Moment hierarchy for the spin-1/2 Heisenberg model on the bilayer honeycomb lattice, J = (1, 1)

Spins 1/2 sit on the infinite bilayer honeycomb lattice. Its 2D cell has four sites (A1 to A4), and A2(−1,0) is A2 shifted by (−1,0) cells. Each cell's eight bonds form two symmetry classes:
class 1, J₁ = 1: A1–A2, A1–A2(−1,0), A1–A2(0,−1), A3–A4, A3–A4(1,0), A3–A4(0,1) (in a layer, making separate nets)
class 2, J₂ = 1: A1–A4, A2–A3 (rungs, making dimers)
H = Σ J Sᵢ·Sⱼ counts each bond once, with ħ = 1. Bound the ground-state energy per site, e.

Bounds and proved ranges are rounded outwards (lower ends down, upper ends up), and a tiny safety margin can shift even round values. Gaps and percentages come from the printed numbers.

Let c₁, c₂ be the means of ⟨S·S⟩ over each class. Then e = 1.5 c₁ + 0.5 c₂. Squares give a first bound. Their four-spin terms cancel by S×S = iS, and an unbonded pair is given its extreme S·S.
Let S be A1's spin, and L₁ the sum over A2, A2(−1,0), A2(0,−1) and L₂ the spin of A4. For U = −3S − 0.5 L₁ − 0.5 L₂ + iS×(L₁ + L₂) and V = 1.5 + S·(L₁ + L₂),
  0 ≤ U†·U + V² = 9 + 10S·L₁ + 10S·L₂ + L₁² + 2L₁·L₂ + L₂².
On average S·L₁ = 3c₁, S·L₂ = c₂, L₁² ≤ 3.75, L₁·L₂ ≤ 0.75 and L₂² = 0.75, so 30c₁ + 10c₂ ≥ −15.
Multiplying by 0.05 gives e ≥ −0.7500.

Any state bounds e from above. These repeat a unit along the given cell vectors, perhaps with commuting or disjoint gates on top, so that interval arithmetic can evaluate them on the infinite lattice.
optimized unit | repeated by | e ≤
four unentangled spins | (1,0) (0,1) | −0.5 + 10⁻⁶
four spins with 8 commuting gates exp(−iθSᶻSᶻ), one a bond, in local axes | (1,0) (0,1) | −0.6394
one 12-site cluster | (1,1) (1,−2) | −0.6249
one 12-site cluster joined by three 4-site gates | (1,1) (1,−2) | −0.6598

The matrix ⟨P†Q⟩ over any list of operators is positive semidefinite in every state. A ground state averaged over symmetries keeps its energy, so entries can be equated under translations and 24 point operations, and many vanish or coincide by spin symmetries and time reversal. Optimizing over the remaining entries, or moments, is a semidefinite program, whose dual certificate is verified in interval arithmetic. The list is centred on A1, with 1 included, and reach is the sum of an operator's sites' distances from the centre, in bonds. For example, with A1, A2, A4 as sites 0 to 2, the matrix's real part, summed over components, includes
P \ Q | S₀ | S₁ | S₂ | iS₀×S₁ | iS₀×S₂
S₀ | 3/4 | c₁ | c₂ | −c₁ | −c₂
S₁ | c₁ | 3/4 | ⟨S₁·S₂⟩ | c₁ | 0
S₂ | c₂ | ⟨S₁·S₂⟩ | 3/4 | 0 | c₂
iS₀×S₁ | −c₁ | c₁ | 0 | 3/8 − (1/2)c₁ | (1/2)⟨S₁·S₂⟩
iS₀×S₂ | −c₂ | 0 | c₂ | (1/2)⟨S₁·S₂⟩ | 3/8 − (1/2)c₂

rung | operators added (how many) | moments | e ≥ | relative gap to −0.6598 | uncertified c₁, c₂ | seconds
1 | Sᵢ to reach 1 (5) | 4 | −1.5001 | 127% | −0.75, −0.75 | <0.1
2 | Sᵢ to reach 6 (110) | 69 | −1.5001 | 127% | −0.75, −0.75 | <0.1
3 | Sᵢ·Sⱼ on bonds to reach 11 (184) | 247 | −1.0001 | 52% | −0.50, −0.50 | 0.7
4 | Sᵢ×Sⱼ on bonds to reach 7 (76) | 394 | −0.7027 | 6.5% | −0.35, −0.36 | 1
5 | rank-2 SᵢSⱼ on bonds to reach 9 (124) | 488 | −0.7027 | 6.5% | −0.35, −0.36 | 2
6 | products of spins two steps apart to reach 2 (45) | 923 | −0.6942 | 5.2% | −0.34, −0.36 | 2
7 | three-spin products to reach 4 (84) | 1346 | −0.6882 | 4.3% | −0.34, −0.37 | 4
8 | Sᵢ·Sⱼ on bonds to reach 15 (340); Sᵢ×Sⱼ on bonds to reach 13 (256); rank-2 SᵢSⱼ on bonds to reach 15 (340); products of spins two steps apart to reach 4 (162); three-spin products to reach 5 (132) | 3284 | −0.6841 | 3.7% | −0.33, −0.37 | 55
Rank 2 is the symmetric traceless part of the tensor product, and pairs two steps apart get all three products. Three-spin products live on connected triples, as Sᵢ(Sⱼ·Sₖ) and Sᵢ·(Sⱼ×Sₖ). The levels of a three-arm star require 3c₁ ≥ −1.25, but rungs 1, 2 and 3 have −2.25, −2.25 and −1.50. Rung 4 has −1.05. Here and below, a list inherits the bound of any list that it contains, where that is higher than its own solve gave.

Starting from rung 7's −0.6882, each group of operators is either dropped or extended by one shell, and the extensions' gains were used to choose rung 8:
operators | e ≥ if dropped | next reach (how many) | moments | e ≥ if extended
Sᵢ | −0.6967 | 7 (149) | 1507 | −0.6879
Sᵢ·Sⱼ on bonds | −0.6882 | 13 (256) | 1476 | −0.6881
Sᵢ×Sⱼ on bonds | −0.6986 | 9 (124) | 1346 | −0.6874
rank-2 SᵢSⱼ on bonds | −0.6882 | 11 (184) | 1564 | −0.6882
products of spins two steps apart | −0.6906 | 4 (162) | 1746 | −0.6867
three-spin products | −0.6942 | 5 (132) | 1750 | −0.6879
Dropping Sᵢ×Sⱼ on bonds costs most, 0.0104 or 37% of that rung's gap. Of the extensions that were run, that of products of spins two steps apart gains most, 0.0015 or 5.3% of that rung's gap. Adding Sᵢ·Sⱼ on bonds gained 0.5 at first, but none of that is lost by dropping them now.

Rung 8 raises the −0.7500 worked out above to −0.6841, with a separate certificate that isn't printed. So −0.6841 ≤ e ≤ −0.6598, which is 0.1598 to 0.1841 below the unentangled state's −0.5. Quantum Monte Carlo on 896 sites at temperature 1/40 gives an uncertified −0.6668 ± 0.0001, 71% of the way from the lower bound to the upper. Minimizing and maximizing a mean under rung 7 and e ≤ −0.6598 bounds it too.
symmetry-averaged mean | rung 8, uncertified | best trial state | proved range
c₁ | −0.334 | −0.319 | −0.372 to −0.267
c₂ | −0.366 | −0.361 | −0.518 to −0.204
S·S on A1–A3 (2 steps) | 0.210 | not run | 0.136 to 0.241
S·S on A1–A1(1,0) (2 steps) | 0.181 | not run | 0.094 to 0.231
S·S on A1–A2(1,−1) (3 steps) | −0.174 | not run | −0.277 to −0.025
S·S on A1–A4(1,0) (3 steps) | −0.178 | not run | −0.256 to −0.065
S·S on A1–A3(1,−1) (4 steps) | 0.171 | not run | not run

At other values of J₂, rung 7 and a state with commuting gates, its repeating unit and angles chosen afresh for each row, give these bounds, beside the rung's uncertified means:
J₂ | e ≥ | e ≤ | relative gap | c₁ | c₂ | S·S on A1–A3
0.25 | −0.5835 | −0.5421 | 7.6% | −0.37 | −0.18 | 0.16
0.5 | −0.6106 | −0.5697 | 7.2% | −0.37 | −0.25 | 0.19
0.75 | −0.6458 | −0.6020 | 7.3% | −0.35 | −0.31 | 0.20
1.25 | −0.7372 | −0.6820 | 8.1% | −0.32 | −0.42 | 0.21
1.5 | −0.7926 | −0.7300 | 8.6% | −0.29 | −0.47 | 0.21
2 | −0.9209 | −0.8422 | 9.3% | −0.24 | −0.56 | 0.18